Seven quantum particles joined as a network of 11 bonds: bounds from springs

Seven distinguishable particles of mass 1 move in the three-dimensional continuum at zero total momentum. They are bonded along 13, 14, 16, 23, 24, 34, 35, 36, 37, 45, 56, and H = Σpᵢ²/2mᵢ + Σ_bonds v(r), with ħ = 1. Bound the ground-state energy E for v = −1/r and v = r^(3/2).

Bounds are rounded outwards (lower ones down, upper ones up), and the constants in their formulas in the safe direction. Percentages come from the printed numbers.

If the kinetic energy is at least Σap², with each p conjugate to its bond, then E is at least the sum of the lowest levels e(a) of ap² + v. The naive split divides each particle's 1/2m equally among its bonds. Any springs kr²/2 on the bonds give a split that wastes nothing: if their ground state has ⟨r²⟩ = (3/2)D on a bond, then a = kD²/2 and p = Σₗ⟨rₗ·r⟩pₗ/⟨r²⟩ (optimized Hall–Post). In the tables D, a and e are rounded down in turn, and sums count each bond of a row. For k = 1 the normal modes' z = ω² solve (z − 1)(z − 3)(z − 7)(z³ − 11z² + 37z − 37) = 0, and are 1, 1.83, 3, 3.69, 5.48, 7, so Σω = ΣD ≈ 10.99.
bonds | naive a | D | a
13, 35 | 1/6 + 1/12 = 1/4 | 0.917041 | 0.420482
14, 45 | 1/6 + 1/8 = 7/24 | 0.985910 | 0.486009
16, 56 | 1/6 + 1/6 = 1/3 | 1.023226 | 0.523495
23 | 1/4 + 1/12 = 1/3 | 1.030939 | 0.531417
24 | 1/4 + 1/8 = 3/8 | 1.063984 | 0.566030
34 | 1/12 + 1/8 = 5/24 | 0.848837 | 0.360262
36 | 1/12 + 1/6 = 1/4 | 0.921977 | 0.425020
37 | 1/12 + 1/2 = 7/12 | 1.274291 | 0.811908

For v = −1/r, scaling gives e(a) = −0.25/a. The best springs obey k ∝ 1/D^(3/2), solved by iteration (0.06 s) and rounded.
bond | naive e | e at k = 1 | tuned k | D | a | e
13 (×2) | −1.0000 | −0.5946 | 0.88 | 1.0168 | 0.4549 | −0.5496
14 (×2) | −0.8572 | −0.5144 | 0.78 | 1.1034 | 0.4748 | −0.5266
16 (×2) | −0.7500 | −0.4776 | 0.71 | 1.1726 | 0.4881 | −0.5122
23 | −0.7500 | −0.4705 | 0.62 | 1.2837 | 0.5108 | −0.4895
24 | −0.6667 | −0.4417 | 0.59 | 1.3263 | 0.5189 | −0.4818
34 | −1.2000 | −0.6940 | 1 | 0.9333 | 0.4355 | −0.5741
36 | −1.0000 | −0.5883 | 0.86 | 1.0339 | 0.4596 | −0.5440
37 | −0.4286 | −0.3080 | 0.21 | 2.6301 | 0.7263 | −0.3443
Summing over bonds gives E ≥ −9.2597 (naive), −5.6757 (k = 1) and −5.6105 (tuned k). Parabolas α + 0.133 kr²/2 that touch v lie above it, so envelope theory gives Σα + (3/2)Σω ≤ −7.4871 + 13.6944 × √0.133, and E ≤ −2.4928. A Gaussian with variances sD has ⟨H⟩ ≤ 3.4236/s − 8.0747/√s, so E ≤ −4.7611 at s = 0.719. Write it as exp(−ρ²/4s). Any function of this hyperradius ρ sees at most −0.76080∇² − 32.807/ρ in 18 dimensions, the operator that reproduces those terms, so E ≤ −4.8951.
Thus −5.6105 ≤ E ≤ −4.8951. Relative to the best upper bound, the three splits fall short by 89%, 16% and 15%, and the envelope misses by 49%. Tuning the springs closes 8% of the gap left at k = 1.

For v = r^(3/2), scaling gives e(a) ≥ 2.70809 a^(3/7). The best springs obey k ∝ 1/D^(1/4), solved by iteration (0.06 s) and rounded.
bond | naive e | e at k = 1 | tuned k | D | a | e
13 (×2) | 1.494 | 1.868151 | 0.98 | 0.931093 | 0.424797 | 1.876343
14 (×2) | 1.597 | 1.987777 | 0.96 | 1.003653 | 0.483513 | 1.983396
16 (×2) | 1.691 | 2.052092 | 0.95 | 1.044674 | 0.518388 | 2.043489
23 | 1.691 | 2.065344 | 0.95 | 1.056383 | 0.530073 | 2.063104
24 | 1.778 | 2.121959 | 0.94 | 1.091923 | 0.560379 | 2.112854
34 | 1.382 | 1.748406 | 1 | 0.860226 | 0.369994 | 1.768494
36 | 1.494 | 1.876765 | 0.98 | 0.936849 | 0.430066 | 1.886282
37 | 2.149 | 2.476739 | 0.89 | 1.345587 | 0.805718 | 2.468629
Summing over bonds gives E ≥ 18.058 (naive), 22.105253 (k = 1) and 22.105819 (tuned k). Parabolas α + 1.48 kr²/2 that touch v lie above it, so envelope theory gives Σα + (3/2)Σω ≤ 3.272 + 16.115 × √1.48, and E ≤ 22.877. A Gaussian with variances sD has ⟨H⟩ ≤ 4.02853/s + 24.0228 s^(3/4), so E ≤ 22.124 at s = 0.425. Functions of its hyperradius see at most −0.895229∇² + 2.77748 ρ^(3/2) in 18 dimensions, so E ≤ 22.120.
Thus 22.105819 ≤ E ≤ 22.120. Relative to the best upper bound, the three splits fall short by 18%, 0.067% and 0.064%, and the envelope misses by 3.4%. Tuning the springs closes 4% of the gap left at k = 1.